Exactly solvable pieces for the SU(3) Heisenberg model on a bond-depleted face-centred cubic lattice, J = (1, 1/4)

SU(3) spins, each with three colours, sit on an infinite face-centred cubic lattice with 1/2 of its bonds removed. Its 3D cell has two sites (A, B), and B(1,−1,0) is B shifted by (1,−1,0) cells. Each cell's six bonds form two symmetry classes:
class 1, J₁ = 1: A–B, A–B(1,−1,0), A–B(1,0,−1), A–B(0,−1,−1) (making separate nets)
class 2, J₂ = 1/4: A–A(1,0,0), A–A(0,1,0) (making sheets)
H = Σ J Pᵢⱼ counts each bond once, and Pᵢⱼ swaps two sites' colours. Bound the ground-state energy per site, e.

Decimal bounds are rounded outwards (lower ones down, upper ones up). Gaps and percentages come from the printed numbers.

Let pₖ be the mean of ⟨P⟩ over class k. The classes have 2 and 1 bonds per site, so e = 2p₁ + (1/4)p₂. An operator inequality on a small piece, averaged over its symmetry copies, constrains p₁ and p₂ in any state. Minimizing e under such constraints gives a lower bound. A piece's sites are numbered as listed. The sum C of all swaps within a set equals Σ (column − row) over the boxes of its Young diagram, which has at most three rows, and subsets' diagrams combine by the Littlewood–Richardson rule. Diagrams are given by row lengths, in the order of the C terms.

Single bonds allow −1 ≤ p₁, p₂ ≤ 1, so e ≥ −9/4, with the optimum p = (−1, −1).

Stars.
(a) On the four-arm star {A, B, B(1,−1,0), B(1,0,−1), B(0,−1,−1)}, P₁₂+P₁₃+P₁₄+P₁₅ = C(1…5) − C(2…5) has minimum −2, at [2,2,1] [2,2] (C = −2, 0) and [3,1,1] [3,1] (C = 0, 2), and next −1, at [4,1] [4] (C = 5, 6). Its four bonds of class 1 give 4p₁ ≥ −2, which the last optimum's −4 violates.
(b) On the eight-arm star {A, B, A(1,0,0), A(−1,0,0), A(0,1,0), A(0,−1,0), B(1,−1,0), B(1,0,−1), B(0,−1,−1)}, P₁₂+P₁₃+P₁₄+P₁₅+P₁₆+P₁₇+P₁₈+P₁₉ = C(1…9) − C(2…9) has minimum −2, at [4,4,1] [4,4] (C = 6, 8), [5,3,1] [5,3] (C = 8, 10), [6,2,1] [6,2] (C = 12, 14) and others, and next −1. Its bonds 1–2, 1–7, 1–8, 1–9 (class 1) and 1–3, 1–4, 1–5, 1–6 (class 2) give 4p₁ + 4p₂ ≥ −2, which the last optimum's −8 violates.
By (a) and (b), e = (7/16)(4p₁) + (1/16)(4p₁ + 4p₂) ≥ −7/8 − 1/8 = −1, now at p = (−1/2, 0).

Complete multipartite pieces.
(c) On the square {A, B(1,0,0), A(1,0,0), A(0,1,0)} (opposite corners first), P₁₃+P₁₄+P₂₃+P₂₄ = C(1…4) − C(3,4) − C(1,2) has minimum −2, at [2,1,1] [2] [1,1] (C = −2, 1, −1) and [2,2] [2] [2] (C = 0, 1, 1), up to swapping like groups of sites, and next 0, for example at [2,1,1] [1,1] [1,1] (C = −2, −1, −1). Its bonds 2–3, 2–4 (class 1) and 1–3, 1–4 (class 2) give 2p₁ + 2p₂ ≥ −2, which the last optimum's −1 satisfies.
They gain nothing, as p = (−1/2, 0) still satisfies all 3 inequalities kept for these pieces. The others are 4p₂ ≥ −2, from equal weights on the square {A, A(1,1,0), A(1,0,0), A(0,1,0)} (opposite corners first); and 2p₁ + 4p₂ ≥ −3, from equal weights on the complete bipartite graph of 2 + 3 sites {A, A(1,1,0), A(1,0,0), A(0,1,0), B(1,0,−1)}.

Trial states give upper bounds.
A group of n sites, antisymmetrized in n colours, has P = −1 inside. Between groups of n and m sites with s colours in common, ⟨P⟩ = s/(nm).
Colour {A} with 1, {B, A(−1,0,1)} with 2,3, {A(0,0,1), B(0,0,1)} with 2,3 and {B(0,0,2)} with 1, and repeat by (1,1,−1), (1,−1,0) and (0,1,1). Then p₁ = (2 × (−1) + 8 × 0 + 2 × 1/2)/12 = −1/12 and p₂ = (4 × 0 + 2 × 1/2)/6 = 1/6, so e ≤ −1/8 = −0.125.
Colour {A, A(−1,−1,0), B(0,−1,−1)} with 1,2,3 and {A(0,0,1), B(1,0,0), B(0,−1,0)} with 1,2,3, and repeat by (1,1,−1), (1,−1,0) and (0,1,1). Then p₁ = (4 × (−1) + 8 × 1/3)/12 = −1/9 and p₂ = 1/3, so e ≤ −5/36 < −0.1388.
Random colours have e = 3/4, and the second state gains 8/9 on that.

Each row keeps the pieces above it, except in the last column. Gaps run from the exact fractions above to the −5/36 of the second state, relative to that gain.
pieces added | inequalities kept for these pieces (the strongest for each left side) | e ≥ | gap | e ≥ from these and single bonds
single bonds | 4 | −2.2500 | 238% | −2.2500
stars | 7 | −1.0000 | 97% | −1.0000
complete multipartite pieces | 3 | −1.0000 | 97% | −2.0000
The last column also rests on:
  for complete multipartite pieces, e = (7/4)p₁ + (1/8)(2p₁ + 2p₂) ≥ −7/4 − 1/4 = −2
Of the inequalities kept in all rows together, five aren't printed above, as no bound in the table needs them.

So −1.0000 ≤ e ≤ −0.1388. The second state leaves slack 14/9 in (a) and 26/9 in (b). Multiplied by 7/16 and 1/16, that is 79% and 21% of the gap of 31/36. With e ≤ −5/36, single bonds and the lettered inequalities force −0.500 ≤ p₁ ≤ −0.007; p₂ ≥ −0.493. Separable pairs have p₁ ≥ 0, so there are entangled bonds in class 1.

With unweighted pieces alone, the bound depends on the number of colours as follows:
colours | inequalities that decide | e ≥
2 | 4p₁ ≥ −1 (four-arm star); 4p₁ + 4p₂ ≥ −1 (eight-arm star) | −1/2
3 | 4p₁ ≥ −2 (four-arm star); 4p₁ + 4p₂ ≥ −2 (eight-arm star) | −1
4 | 4p₁ ≥ −3 (four-arm star); 4p₁ + 4p₂ ≥ −3 (eight-arm star) | −3/2
5 | p₁ ≥ −1 (bond); 4p₁ + 4p₂ ≥ −4 (eight-arm star) | −2
6 | p₁ ≥ −1 (bond); 4p₁ + 4p₂ ≥ −5 (eight-arm star) | −33/16
8 | p₁ ≥ −1 (bond); 4p₁ + 4p₂ ≥ −7 (eight-arm star) | −35/16